22 free fermions in an undecomino

· · · A B
C D E F ·
G H I J ·
K · · · ·

A to K are unit squares. Spinless fermions fill the lowest 22 levels λₙ of the continuum −∇² in their union, which has hard walls. Bound each level and the total energy. What would spin change?

Bounds are rounded outwards (lower ones down, upper ones up). Gaps and percentages come from the printed bounds.

With area 11, the Li–Yau bound on the sum is 2π×22²/11 ≥ 276.4. Cutting the region into rectangles, and freeing each side that isn't entirely wall, lowers every level. A rectangle's levels are π² times the sum of (half-waves/length)² along x and y:

piece | size | hard on | levels/π²
AB | 2×1 | left, right, top | (1/2)² + (1/2)² = 1/2; 1 + (1/2)² = 5/4; (1/2)² + (3/2)² = 5/2; (3/2)² + (1/2)² = 5/2; too high: 1 + (3/2)² = 13/4
CGK | 1×3 | left, bottom, top | (1/2)² + (1/3)² = 13/36; (1/2)² + (2/3)² = 25/36; (1/2)² + 1 = 5/4; (1/2)² + (4/3)² = 73/36; (3/2)² + (1/3)² = 85/36; too high: (3/2)² + (2/3)² = 97/36
DEHI | 2×2 | bottom, top | 0 + (1/2)² = 1/4; (1/2)² + (1/2)² = 1/2; 0 + 1 = 1; (1/2)² + 1 = 5/4; 1 + (1/2)² = 5/4; 1 + 1 = 2; 0 + (3/2)² = 9/4; (1/2)² + (3/2)² = 5/2; (3/2)² + (1/2)² = 5/2; too high: 1 + (3/2)² = 13/4
FJ | 1×2 | right, bottom | (1/2)² + (1/4)² = 5/16; (1/2)² + (3/4)² = 13/16; (1/2)² + (5/4)² = 29/16; (3/2)² + (1/4)² = 37/16; too high: (3/2)² + (3/4)² = 45/16

Hard partitions raise every level:

piece | size | levels/π²
AB | 2×1 | (1/2)² + 1 = 5/4; 1 + 1 = 2; (3/2)² + 1 = 13/4; too high: (1/2)² + 2² = 17/4
CDEFGHIJ | 4×2 | (1/4)² + (1/2)² = 5/16; (1/2)² + (1/2)² = 1/2; (3/4)² + (1/2)² = 13/16; (1/4)² + 1 = 17/16; (1/2)² + 1 = 5/4; 1 + (1/2)² = 5/4; (3/4)² + 1 = 25/16; (5/4)² + (1/2)² = 29/16; 1 + 1 = 2; (1/4)² + (3/2)² = 37/16; (1/2)² + (3/2)² = 5/2; (3/2)² + (1/2)² = 5/2; (5/4)² + 1 = 41/16; (3/4)² + (3/2)² = 45/16; 1 + (3/2)² = 13/4; (3/2)² + 1 = 13/4; (7/4)² + (1/2)² = 53/16; (5/4)² + (3/2)² = 61/16; too high: (1/4)² + 2² = 65/16
K | 1×1 | 1 + 1 = 2; too high: 1 + 2² = 5

Crouzeix–Raviart levels μₙ on triangles of diameter at most h give 1/λₙ ≤ 1/μₙ + (0.1893h)² (Liu). This proves λ₂₄ ≥ 37, which lets the Lehmann–Goerisch method turn 23 piecewise polynomial Ritz functions into lower bounds. Level by level, there are four lower bounds and two upper ones:

n | ≥ cut | ≥ enclosing 5×4 box | ≥ Liu | ≥ Lehmann | ≤ Ritz | ≤ partitioned
1 | 2.46 | 1.01 | 3.00 | 3.0117 | 3.0118 | 3.09
2 | 3.08 | 2.19 | 4.67 | 4.6901 | 4.6902 | 4.94
3 | 3.56 | 2.86 | 7.44 | 7.4872 | 7.4873 | 8.02
4 | 4.93 | 4.04 | 9.19 | 9.2749 | 9.2750 | 10.49
5 | 4.93 | 4.16 | 10.18 | 10.2599 | 10.2600 | 12.34
6 | 6.85 | 5.94 | 11.22 | 11.2961 | 11.2962 | 12.34
7 | 8.01 | 6.02 | 12.19 | 12.2627 | 12.2628 | 12.34
8 | 9.86 | 6.93 | 13.57 | 13.6585 | 13.6586 | 15.43
9 | 12.33 | 7.13 | 15.48 | 15.5753 | 15.5754 | 17.89
10 | 12.33 | 8.78 | 17.32 | 17.4363 | 17.4364 | 19.74
11 | 12.33 | 9.10 | 17.85 | 17.9921 | 17.9922 | 19.74
12 | 12.33 | 10.26 | 19.60 | 19.7392 | 19.7393 | 19.74
13 | 17.88 | 10.48 | 22.05 | 22.3075 | 22.3077 | 22.83
14 | 19.73 | 11.44 | 22.71 | 22.9458 | 22.9460 | 24.68
15 | 20.01 | 11.86 | 24.13 | 24.4125 | 24.4127 | 24.68
16 | 22.20 | 12.33 | 24.73 | 24.9734 | 24.9737 | 25.30
17 | 22.82 | 13.42 | 25.19 | 25.4562 | 25.4565 | 27.76
18 | 23.30 | 14.82 | 28.68 | 29.0020 | 29.0027 | 32.08
19 | 24.67 | 15.42 | 30.07 | 30.5316 | 30.5325 | 32.08
20 | 24.67 | 15.81 | 30.64 | 31.0284 | 31.0295 | 32.08
21 | 24.67 | 16.18 | 32.12 | 32.5898 | 32.5914 | 32.70
22 | 24.67 | 16.67 | 32.82 | 33.2871 | 33.2897 | 37.63

Below, bracketing sums the cut and partitioned columns, and the finer Liu row and the last row sum theirs. The other rows are separate runs. Rows with a polynomial degree use Lehmann–Goerisch and Ritz, on meshes that are plain or graded towards the re-entrant corners. Liu's totals are compared with the last upper bound.

method | size | total ≥ | total ≤ | gap/upper | time
bracketing | 4 and 3 pieces | 317 | 448 | 29% | –
Liu, h = 0.35 | 492 edges | 362.5 | – | 14% | 0.1 s
Liu, h = 0.088 | 8304 edges | 414.8 | – | 1.1% | 1.8 s
degree 2 | 141 functions | no bound, as Ritz value 23 is 38.24 | 441.4 | – | 20 ms
degree 3 | 343 functions | 411.2 | 420.8 | 2.3% | 60 ms
degree 3, graded | 649 functions | 414.4 | 420.2 | 1.4% | 0.1 s
degree 5, graded | 2751 functions | 419.2183 | 419.2276 | 0.0022% | 0.3 s

With spin ½, the 22 particles can share orbitals.

up, down | lower | upper | share of the polarized energy
21, 1 | 388.94 | 388.95 | 93%
20, 2 | 361.04 | 361.05 | 86%
19, 3 | 337.50 | 337.51 | 81%
18, 4 | 316.24 | 316.25 | 75%
17, 5 | 297.50 | 297.51 | 71%
16, 6 | 283.34 | 283.35 | 68%
15, 7 | 270.63 | 270.64 | 65%
14, 8 | 259.87 | 259.89 | 62%
13, 9 | 252.50 | 252.52 | 60%
12, 10 | 247.63 | 247.64 | 59%
11, 11 | 245.88 | 245.90 | 59%